A decomino in the magnetic field B = 2.5

· ■ ■ ·
· ■ ■ ■
■ ■ ■ ·
■ ■ · ·

These unit squares have the origin at the picture's lower left corner. Bound the lowest eigenvalue λ₁ of the continuum (−i∇ − A)², with curl A = B and hard walls.

Bounds, including that on |A|, are rounded outwards (lower ones down, upper ones up). Percentages come from the printed bounds.

The flux is 2.5×10/2π = 3.98 quanta. Take A = B(0.1x − 0.5y + 0.9, 0.5x − 0.1y − 0.7).

hull corner | A/B | squared
(3, 4) | (−0.8, 0.4) | 0.8
(1, 4) | (−1, −0.6) | 1.36
(0, 2) | (−0.1, −0.9) | 0.82
(0, 0) | (0.9, −0.7) | 1.3
(2, 0) | (1.1, 0.3) | 1.3
(4, 2) | (0.3, 1.1) | 1.3
(4, 3) | (−0.2, 1) | 1.04

So |A| ≤ 1.17B, and by the triangle inequality no √λₙ moves faster than 1.17 per unit of B. If the bound so carried for level n exceeds Ritz value n − 1, Lehmann–Goerisch restores tight lower bounds below n. Each step thus spends at least one level. At B = 0, where Lehmann–Goerisch starts the chain from Liu's bound on a higher level, 2.9931 ≤ λ₁ ≤ 2.9936. Each row carries one bound to the next field, checks it against the Ritz value below it, and encloses λ₁ there.

at the old B | new B | carried bound | Ritz | λ₁
λ₃₄ ≥ 53.04 | 0.06 | (√53.04 − 0.0702)² ≥ 52.02 | λ₃₃ ≤ 49.65 | 2.993 to 2.994
λ₃₁ ≥ 48.66 | 0.08 | (√48.66 − 0.0234)² ≥ 48.33 | λ₃₀ ≤ 47.01 | 2.993 to 2.995
λ₂₉ ≥ 45.82 | 0.1 | (√45.82 − 0.0234)² ≥ 45.50 | λ₂₈ ≤ 44.36 | 2.994 to 2.995
λ₂₇ ≥ 43.10 | 0.12 | (√43.10 − 0.0234)² ≥ 42.79 | λ₂₆ ≤ 41.90 | 2.994 to 2.996
λ₂₄ ≥ 40.58 | 0.24 | (√40.58 − 0.1404)² ≥ 38.81 | λ₂₃ ≤ 38.10 | 2.999 to 3.000
λ₂₂ ≥ 36.94 | 0.36 | (√36.94 − 0.1404)² ≥ 35.25 | λ₂₁ ≤ 34.67 | 3.006 to 3.008
λ₂₁ ≥ 34.45 | 0.4 | (√34.45 − 0.0468)² ≥ 33.90 | λ₂₀ ≤ 33.46 | 3.009 to 3.011
λ₂₀ ≥ 33.23 | 0.44 | (√33.23 − 0.0468)² ≥ 32.69 | λ₁₉ ≤ 32.27 | 3.013 to 3.014
λ₁₉ ≥ 32.01 | 0.58 | (√32.01 − 0.1638)² ≥ 30.18 | λ₁₈ ≤ 29.84 | 3.028 to 3.029
λ₁₈ ≥ 29.60 | 0.62 | (√29.60 − 0.0468)² ≥ 29.09 | λ₁₇ ≤ 28.63 | 3.033 to 3.034
λ₁₇ ≥ 28.45 | 0.68 | (√28.45 − 0.0702)² ≥ 27.70 | λ₁₆ ≤ 27.31 | 3.041 to 3.043
λ₁₆ ≥ 27.19 | 0.78 | (√27.19 − 0.117)² ≥ 25.98 | λ₁₅ ≤ 25.63 | 3.056 to 3.058
λ₁₅ ≥ 25.41 | 0.88 | (√25.41 − 0.117)² ≥ 24.24 | λ₁₄ ≤ 23.86 | 3.074 to 3.075
λ₁₄ ≥ 23.72 | 0.94 | (√23.72 − 0.0702)² ≥ 23.04 | λ₁₃ ≤ 22.83 | 3.085 to 3.087
λ₁₃ ≥ 22.68 | 0.98 | (√22.68 − 0.0468)² ≥ 22.23 | λ₁₂ ≤ 22.03 | 3.093 to 3.095
λ₁₂ ≥ 21.84 | 1.12 | (√21.84 − 0.1638)² ≥ 20.33 | λ₁₁ ≤ 20.13 | 3.124 to 3.125
λ₁₁ ≥ 20.02 | 1.28 | (√20.02 − 0.1872)² ≥ 18.37 | λ₁₀ ≤ 18.25 | 3.164 to 3.165
λ₁₀ ≥ 18.17 | 1.48 | (√18.17 − 0.234)² ≥ 16.22 | λ₉ ≤ 15.98 | 3.221 to 3.222
λ₉ ≥ 15.91 | 1.54 | (√15.91 − 0.0702)² ≥ 15.35 | λ₈ ≤ 15.09 | 3.239 to 3.241
λ₈ ≥ 15.06 | 1.68 | (√15.06 − 0.1638)² ≥ 13.81 | λ₇ ≤ 13.67 | 3.285 to 3.287
λ₇ ≥ 13.58 | 1.9 | (√13.58 − 0.2574)² ≥ 11.74 | λ₆ ≤ 11.60 | 3.366 to 3.367
λ₅ ≥ 11.16 | 2.14 | (√11.16 − 0.2808)² ≥ 9.362 | λ₄ ≤ 9.171 | 3.463 to 3.465
λ₄ ≥ 9.120 | 2.5 | (√9.120 − 0.4212)² ≥ 6.753 | λ₃ ≤ 6.484 | 3.62993 to 3.63077

After 23 steps with 1621 quintic functions (18 s), 3.62993 ≤ λ₁ ≤ 3.63077, a width of 0.13% of the magnetic shift, which is about 3.63077 − 2.9931 = 0.63767. Also 4.822 ≤ λ₂ ≤ 4.824 and 6.472 ≤ λ₃ ≤ 6.484. The Landau bound λ₁ ≥ B reaches 69% of λ₁, and the diamagnetic bound, which is the field-free 2.9931, reaches 82%. Uncertified, the field-free state has the position covariance C ≈ [0.247, 0.144; 0.144, 0.445], so its shift B² det C/tr C ≈ 0.805 in the best linear gauge is 1.26 times the true one.